Electrons at fillings 1/9, 2/7 and 1/2 of graphene's N = 2 Landau level, between two metal gates

Spin-polarized electrons on the infinite plane are confined to graphene's N = 2 Landau level, with ν particles per flux quantum. Lengths are in magnetic lengths ℓ, and energies in e²/ℓ. Metal planes lie at distance 0.6 on both sides. The pair potential is v(r) = Σⱼ (−1)ʲ/√(r² + 1.44j²), summed over all integers j, with transform v̂(k) = 2π tanh(0.6k)/k. The level's form factor is F = 1 − (3/4)x + (1/16)x², with x = k². We bound ε, the least interaction energy per particle less the uniform mean field, in this projected model.

Bounds are rounded outwards: lower ones and their terms down, and upper ones (the trial states' energies) up. Gaps and percentages come from the printed numbers.

The guiding centres Rⱼ have a structure factor s = ⟨|Σⱼ exp(ik·Rⱼ)|²⟩/N ≥ 0, averaged over angles and without the mean density's peak. Write x = k² and [f] = ∫s f exp(−x/2) dx. A particle has on average aₘ = 2ν − 2(−1)ᵐ + [Lₘ] ≥ 0 partners of relative angular momentum m, with Laguerre's Lₘ(x). The statistics make aₘ = 0 for even m. With U = (1 − (3/4)x + (1/16)x²)² v̂/(4π), ε = ε₀ + [U]/2, where ε₀ = −½∫U exp(−x/2) dx = −0.1149367, rounded down. Since s ≥ 0, any W ≤ U has [W] ≤ [U]. A certificate is a W whose moment the constraints bound from below. Interval arithmetic proves each inequality for all x > 0.

Those are the pair constraints. For three-fermion operators O, ⟨O†O + OO†⟩ ≥ 0 gives matrix conditions on the same unknowns. T2 is for a pair with odd m and a hole with angular momentum j about it, up to some m + j. Its diagonal is aₘ/4 + [ψ] ≥ 1, where ψ = 2(i!/(i + l)!) xˡ Lᵢ⁽ˡ⁾(x)² exp(−x/2), i = min(m, j) and l = |m − j|. T1 is for three particles, up to some total angular momentum, and starts with 3a₁ + a₃ ≥ 16 − 16/(3ν).

ν = 1/9.
W = 0.1047L₀ + 0.0294L₁ + 0.0596L₂ + 0.0472L₃ + 0.0241L₄ + 0.005L₅ = 0.27 − 0.4116x + 0.3958x²/2 − 0.1936x³/6 + 0.0491x⁴/24 − 0.005x⁵/120 ≤ U

x | 0.5 | 1.1 | 2 | 4.9 | 7 | 12.9
U | 0.1162 | 0.0167 | 0.0153 | 0.2706 | 0.2451 | 0.4036
W | 0.1098 | 0.0167 | 0.0117 | 0.2703 | 0.2302 | 0.3956

So [W] = 0.2136 − 0.54ν + 0.0294a₁ + 0.0472a₃ + 0.005a₅, and ε ≥ −0.1149367 + 0.0768000 = −0.0381367.

ν = 2/7.
W = 0.0599L₀ + 0.0404L₂ + 0.0348L₃ + 0.0176L₄ + 0.0019L₅ = 0.1546 − 0.2651x + 0.2694x²/2 − 0.1242x³/6 + 0.0271x⁴/24 − 0.0019x⁵/120 ≤ U

x | 0.5 | 1 | 2 | 4 | 7.4 | 10 | 17.8
U | 0.1162 | 0.0262 | 0.0153 | 0.2084 | 0.2165 | 0.0094 | 6.499
W | 0.0532 | 0.0046 | 0.0152 | 0.1975 | 0.2155 | −0.0181 | 6.433

So [W] = 0.1624 − 0.3092ν + 0.0348a₃ + 0.0019a₅, and ε ≥ −0.11494 + 0.03702 = −0.07792.

ν = 1/2.
W = 0.0533L₀ + 0.035L₂ + 0.0282L₃ + 0.0132L₄ − 0.0009L₆ = 0.1288 − 0.202x + 0.1853x²/2 − 0.063x³/6 − 0.0003x⁴/24 + 0.0054x⁵/120 − 0.0009x⁶/720 ≤ U

x | 0.5 | 1 | 1.7 | 4 | 8.6 | 15.1
U | 0.1162 | 0.0262 | 0.0022 | 0.2084 | 0.1100 | 1.946
W | 0.0497 | 0.0090 | 0.0021 | 0.1690 | 0.1082 | 1.912

So [W] = 0.1448 − 0.2576ν + 0.0282a₃, and ε ≥ −0.11494 + 0.00800 = −0.10694.

Upper bounds come from Hartree–Fock states. Uniform occupation gives νε₀, and each density wave adds its direct energy less its exchange. Laughlin's 1/p state has aₘ = 0 for m < p, so its energy is at most the largest that the constraints then allow. Four crystals that converged poorly are left out.

State | ν = 1/9 | ν = 2/7 | ν = 1/2
uniform occupation | −0.012770 | −0.0328 | −0.0574
stripes | −0.029484 (period 5.4) | −0.0561 (period 5.2) | −0.0789 (period 5.6)
triangular Wigner crystal | −0.033226 | −0.0537 | –
Laughlin fluid | −0.032928 (1/9) | 0.0016 (1/3 with quasiholes) | –
triangular crystal of 2-particle bubbles | – | −0.0622 | −0.0745
triangular crystal of 3-particle bubbles | – | – | −0.0754
triangular crystal of 4-particle bubbles | – | – | −0.0724
domains of Laughlin's 1/3 and 2/3 | – | – | −0.0301

Optimized lower bounds follow, first from the pair constraints up to a given m, and last with one group of them left out.

Constraints | ν = 1/9 | ν = 2/7 | ν = 1/2 | Time
s ≥ 0 alone | −0.114937 | −0.1150 | −0.1150 | –
m ≤ 1 | −0.114937 | −0.1150 | −0.1150 | 0.03 s
m ≤ 3 | −0.084643 | −0.1009 | −0.1138 | 0.04 s
m ≤ 5 | −0.037975 | −0.0778 | −0.1087 | 0.04 s
m ≤ 7 | −0.033993 | −0.0771 | −0.1068 | 0.06 s
m ≤ 11 | −0.033347 | −0.0766 | −0.1067 | 0.06 s
m ≤ 15 | −0.033332 | −0.0762 | −0.1067 | 0.09 s
m ≤ 19 | −0.033332 | −0.0761 | −0.1066 | 0.1 s
pairs and T1 to 15 | −0.033332 | −0.0761 | −0.0957 | 0.2 s
pairs and T2 to 4 | −0.033332 | −0.0761 | −0.1018 | 0.1 s
pairs and T2 to 10 | −0.033332 | −0.0745 | −0.0938 | 0.3 s
pairs and T1 to 15 and T2 to 16 | −0.033331 | −0.0722 | −0.0915 | 0.9 s
m ≤ 19 without the statistics' zeros | −0.033332 | −0.0773 | −0.1077 | –
m ≤ 19 without aₘ ≥ 0 | −0.112417 | −0.1130 | −0.1136 | –

With gaps relative to the best trial state's gain over uniform occupation:
At ν = 1/9, −0.033331 ≤ ε ≤ −0.033226 (0.51%); T1 and T2 close 0.94% of the gap that pairs leave.
At ν = 2/7, −0.0722 ≤ ε ≤ −0.0622 (34%); T1 and T2 close 28% of the gap that pairs leave.
At ν = 1/2, −0.0915 ≤ ε ≤ −0.0789 (59%); T1 and T2 close 55% of the gap that pairs leave.

The first amplitudes at the relaxations' optima are uncertified, and 0 means under 0.0005.

m | 1 | 3 | 5 | 7
pseudopotential Vₘ | 0.0338 | 0.0504 | 0.00723 | 0.000917
ν = 1/9: aₘ with pair constraints | 0 | 0 | 0 | 0
with T1 and T2 | 0 | 0 | 0 | 0
in the best trial state | 0 | 0.0006 | 0.01 | 0.06
ν = 2/7: aₘ with pair constraints | 0.42 | 0 | 0 | 5.56
with T1 and T2 | 0.42 | 0 | 1.38 | 2.99
in the best trial state | 1.01 | 0.14 | 0.59 | 1.18
ν = 1/2: aₘ with pair constraints | 1.75 | 0 | 3.32 | 3.62
with T1 and T2 | 1.68 | 0.73 | 3.01 | 1.65
in the best trial state | 1.77 | 1.32 | 1.85 | 2.26